Model of an ion on its second red and first blue sidebands: seventh level of a sector

A doublet (σz = ±1, σ₊ = σ₋† = |↑⟩⟨↓|) couples to an untruncated oscillator a. In units of a's quantum,
H = a†a + 0.25σz + 0.3(a²σ₊ + a†²σ₋) + 0.4(a†σ₊ + aσ₋).
Enclose the seventh-lowest eigenvalue E among the states that H connects to |0,↑⟩ (no quanta).

Bounds are rounded outwards (lower ones down, upper ones up). Gaps come from the printed numbers.

aσ₋ annihilates |0,↑⟩, and a†²σ₋ and a†σ₊ alternately generate |0,↑⟩, |2,↓⟩, |3,↑⟩, |5,↓⟩, |6,↑⟩, …. In this chain d(n) = ⟨n|H|n⟩ and β(n) = ⟨n−1|H|n⟩², counting sites from 0.
|3j,↑⟩: d(2j) = 3j + 0.25, β(2j) = 0.16(3j).
|3j+2,↓⟩: d(2j+1) = (3j+2) − 0.25 = 3j + 1.75, β(2j+1) = 0.09(3j+2)(3j+1).
Thus d = 0.25, 1.75, 3.25, 4.75, 6.25, 7.75, 9.25, 10.75, … and β = 0, 0.18, 0.48, 1.8, 0.96, 5.04, 1.44, 9.9, ….

For any weight q > 0, a link can lower the energy by at most qψ(n)² + (β/q)ψ(n−1)², by a completed square. So H ≥ diag R, with R(n) = d(n) − q(n) − β(n+1)/q(n+1) and q(0) = 0. For the tail, q(2j) = 0.2(3j) and q(2j+1) = 0.4(3j+2) give
R(2j) = 3j + 0.25 − 0.2(3j) − 0.225(3j+1) = 1.725j + 0.025,
R(2j+1) = 3j + 1.75 − 0.4(3j+2) − 0.8 = 1.8j + 0.15.
Beyond site 14, R(n) ≥ R(15) = 12.75 ≥ x = 8.57, so there the pivots of H − x, eliminated inwards by p(n) = d(n) − x − β(n+1)/p(n+1), are at least q(n). From q(15) = 9.2, rounding down:
p(14): 12.68 − 45.54/9.2 → 7.73
p(13): 11.18 − 3.36/7.73 → 10.745
p(12): 9.68 − 34.2/10.745 → 6.497
p(11): 8.18 − 2.88/6.497 → 7.736
p(10): 6.68 − 24.48/7.736 → 3.515
p(9): 5.18 − 2.4/3.515 → 4.497
p(8): 3.68 − 16.38/4.497 → 0.037
p(7): 2.18 − 1.92/0.037 → −49.712
p(6): 0.68 + 9.9/49.712 → 0.879
p(5): −0.82 − 1.44/0.879 → −2.459
p(4): −2.32 + 5.04/2.459 → −0.271
p(3): −3.82 + 0.96/0.271 → −0.278
p(2): −5.32 + 1.8/0.278 → 1.154
p(1): −6.82 − 0.48/1.154 → −7.236
p(0): −8.32 + 0.18/7.236 → −8.296
With six negative pivots, Sylvester's law of inertia allows at most six levels below x, so E ≥ 8.57.

Cutting the chain after site 14 can only raise each level (Ritz). At x = 8.572, rounding up:
p(14): 12.678 → 12.678
p(13): 11.178 − 3.36/12.678 → 10.913
p(12): 9.678 − 34.2/10.913 → 6.545
p(11): 8.178 − 2.88/6.545 → 7.738
p(10): 6.678 − 24.48/7.738 → 3.515
p(9): 5.178 − 2.4/3.515 → 4.496
p(8): 3.678 − 16.38/4.496 → 0.035
p(7): 2.178 − 1.92/0.035 → −52.679
p(6): 0.678 + 9.9/52.679 → 0.866
p(5): −0.822 − 1.44/0.866 → −2.484
p(4): −2.322 + 5.04/2.484 → −0.293
p(3): −3.822 + 0.96/0.293 → −0.545
p(2): −5.322 + 1.8/0.545 → −2.019
p(1): −6.822 + 0.48/2.019 → −6.584
p(0): −8.322 + 0.18/6.584 → −8.294
Seven are negative, so E < 8.572.

Likewise, with more digits and enough sites to converge, for levels 1 to 8:
level | uncoupled | lower | upper
1 | 0.25 | 0.1256 | 0.1257
2 | 1.75 | 1.4851 | 1.4852
3 | 3.25 | 2.7069 | 2.7070
4 | 4.75 | 4.2552 | 4.2553
5 | 6.25 | 5.7228 | 5.7229
6 | 7.75 | 6.5952 | 6.5953
7 | 9.25 | 8.5707 | 8.5708
8 | 10.75 | 9.6003 | 9.6004
Levels 5 and 6 stay at least 0.872 apart.

Levels 6 to 8 have the mean spacing D ≈ 1.50. Each row is a separate certificate, whose pivots keep more digits than the worked ones.
last site kept | lower (pivots) | upper (chain cut there) | gap/D | time
6 | 5.55 (tail) | 10.35 | 3.2 | 4 ms
7 | 6.92 (tail) | 9.56 | 1.8 | 3 ms
9 | 8.52 | 8.81 | 0.19 | 3 ms
12 | 8.5682 | 8.5745 | 0.0042 | 5 ms
14 | 8.570670 | 8.570760 | 6.0e-5 | 4 ms
17 | 8.570711658 | 8.570711679 | 1.4e-8 | 5 ms
(tail): set by the least R further out.

The uncertified eigenvector's largest weights are 41.1% on |12,↑⟩, 33.3% on |14,↓⟩ and 7.3% on |9,↑⟩, with ⟨a†a⟩ ≈ 12.3 and ⟨σz⟩ ≈ 0.195.